Ground-state phase diagram of the lattice gas on the stacked kagome lattice

The infinite stacked kagome lattice consists of the integer points (x, y, z) with x and y not both even, with metric R² = x² + xy + y² + z². Each site has an occupation n = 0 or 1, and H = Σ V nᵢnⱼ + Σ W nᵢnⱼnₖ − Σ μ nᵢ, counting each pair once, with couplings labelled by symmetry class. W acts on every image of the equilateral triangle (1,0,0), (0,1,0), (1,1,0) (2/3 per site).

class | R² | example | pairs per site
1 | 1 | (1,0,0) to (0,1,0), Δz = 0 | 2
1′ | 1 | (1,0,0) to (1,0,1), Δz = ±1 | 1

Bound the ground-state energy per site, E₀, for all real V₁, V₁′, W and μ.

With spatial averages θ = ⟨n⟩, P = ⟨nᵢnⱼ⟩ and T = ⟨nᵢnⱼnₖ⟩, the energy per site is E = −μθ + 2V₁P₁ + V₁′P₁′ + (2/3)WT. An inequality that holds in every state of a small cluster can be averaged over all the cluster's symmetry images. That makes it a linear constraint on these moments in any configuration, periodic or not. Below, a, b, c, … are the values on a cluster's sites, in order, and brackets give the classes of their pairs.

On the pair a (1,0,0), b (1,0,1) [in class 1′], L₁ = ⟨b(1−a)⟩ = θ − P₁′ ≥ 0.
On the sites of L₁, L₂ = ⟨(1−a)(1−b)⟩ = 1 − 2θ + P₁′ ≥ 0.
On the equilateral triangle a (1,0,0), b (0,1,0), c (1,1,0) [all pairs in class 1; abc in T], ⟨ab(1−c) + ac(1−b) + bc(1−a)⟩ = 3P₁ − 3T, so L₃ = P₁ − T ≥ 0.
On the sites of L₃, ⟨a(1−b)(1−c) + b(1−a)(1−c) + c(1−a)(1−b)⟩ = 3θ − 6P₁ + 3T, so L₄ = θ − 2P₁ + T ≥ 0.
On the sites of L₃, L₅ = ⟨(1−a)(1−b)(1−c)⟩ = 1 − 3θ + 3P₁ − T ≥ 0.
On a (1,0,0), b (0,1,0), c (1,1,0), d (1,0,1), e (0,1,1), f (1,1,1), add these lines, whose means follow the arrows:
  −(ab + ac + bc + de + df + ef) → −6P₁
  ad + be + cf → 3P₁′
  2(abc + def) → 4T
Over 2⁶ states the least sum is −1, so L₆ = 1 − 6P₁ + 3P₁′ + 4T ≥ 0.
On the sites of L₆, add:
  −(a + b + c + d + e + f) → −6θ
  ab + ac + bc + de + df + ef → 6P₁
  ad + be + cf → 3P₁′
  −2(abc + def) → −4T
Over 2⁶ states the least sum is −2, so L₇ = 2 − 6θ + 6P₁ + 3P₁′ − 4T ≥ 0.

These, with the obvious P₁′ ≥ 0 and T ≥ 0, enclose a polytope with 10 vertices. As E is linear, its least value at a vertex bounds E₀ from below.

vertex | k with Lₖ = 0 | θ | P₁ | P₁′ | T | E
I | 1, 2, 3, 4, 5 | 1 | 1 | 1 | 1 | (6V₁ + 3V₁′ + 2W − 3μ)/3
II | 1, 4, 5 | 2/3 | 1/3 | 2/3 | 0 | (2V₁ + 2V₁′ − 2μ)/3
III | 1, 3, 5 | 1/3 | 0 | 1/3 | 0 | (V₁′ − μ)/3
IV | 1, 3, 4 | 0 | 0 | 0 | 0 | 0
V | 2, 3, 5, 7 | 2/3 | 1/2 | 1/3 | 1/2 | (3V₁ + V₁′ + W − 2μ)/3
VI | 2, 4, 5, 6 | 2/3 | 1/3 | 1/3 | 0 | (2V₁ + V₁′ − 2μ)/3
VII | 2, 3, 4, 6, 7 | 1/2 | 1/2 | 0 | 1/2 | (6V₁ + 2W − 3μ)/6
VIII | 2, 5, 6, 7 | 1/2 | 1/6 | 0 | 0 | (2V₁ − 3μ)/6
IX | 4, 6 | 1/3 | 1/6 | 0 | 0 | (V₁ − μ)/3
X | 3, 5, 7 | 1/3 | 0 | 0 | 0 | −μ/3

Periodic structures realize these:
I: the full lattice.
II: vacancies only where x + y ≡ 0 mod 2 (3-site cell, space group Cmmm).
III: particles only where x ≡ 0 mod 2 (3-site cell, space group Cmmm).
IV: the empty lattice.
V: vacancies only at (1,0,0), (0,1,0), with periods (2,0,0), (0,2,0), (0,0,2) (6-site cell, space group Cmmm).
VI: vacancies only at (0,1,0), (1,1,1), with periods (2,0,0), (0,2,0), (0,0,2) (6-site cell, space group Cccm).
VII: particles only where z ≡ 0 mod 2 (6-site cell, space group P6/mmm).
VIII: particles only where x + z ≡ 0 mod 2 (6-site cell, space group Cmmm).
IX: particles only at (1,0,0), (0,1,0), with periods (2,0,0), (0,2,0), (0,0,2) (6-site cell, space group Cmmm).
X: particles only at (0,1,0), (1,0,1), with periods (2,0,0), (0,2,0), (0,0,2) (6-site cell, space group Cccm).

As all 10 are realized, the bound is always exact. A realized vertex is a ground state wherever no adjacent vertex (in brackets) is lower, for example:
VIII: 4V₁ + 2V₁′ + 2W ≥ μ (V), 2V₁ + 2V₁′ ≥ μ (VI), 2V₁ + W ≥ 0 (VII), μ ≥ 0 (IX), μ ≥ 2V₁ (X).
IX: μ ≥ V₁ (IV), V₁ + V₁′ ≥ μ (VI), 4V₁ + 2W ≥ μ (VII), μ ≤ 0 (VIII).
X: V₁′ ≥ 0 (III), μ ≥ 0 (IV), 3V₁ + V₁′ + W ≥ μ (V), 6V₁ + 2W ≥ μ (VII), 2V₁ ≥ μ (VIII).

The last table starts from the box in which each moment has its own range, and admits the Lₖ by cluster size. It counts the region's vertices and those that a structure realizes. The searches whose results were kept took 0.1 s, with candidate clusters and inequalities already listed.

inequalities | vertices | realized | relative volume
none | 16 | 2 | 152
up to 2 sites | 12 | 2 | 38.1
up to 3 sites | 10 | 8 | 1.03
up to 6 sites | 10 | 10 | 1.00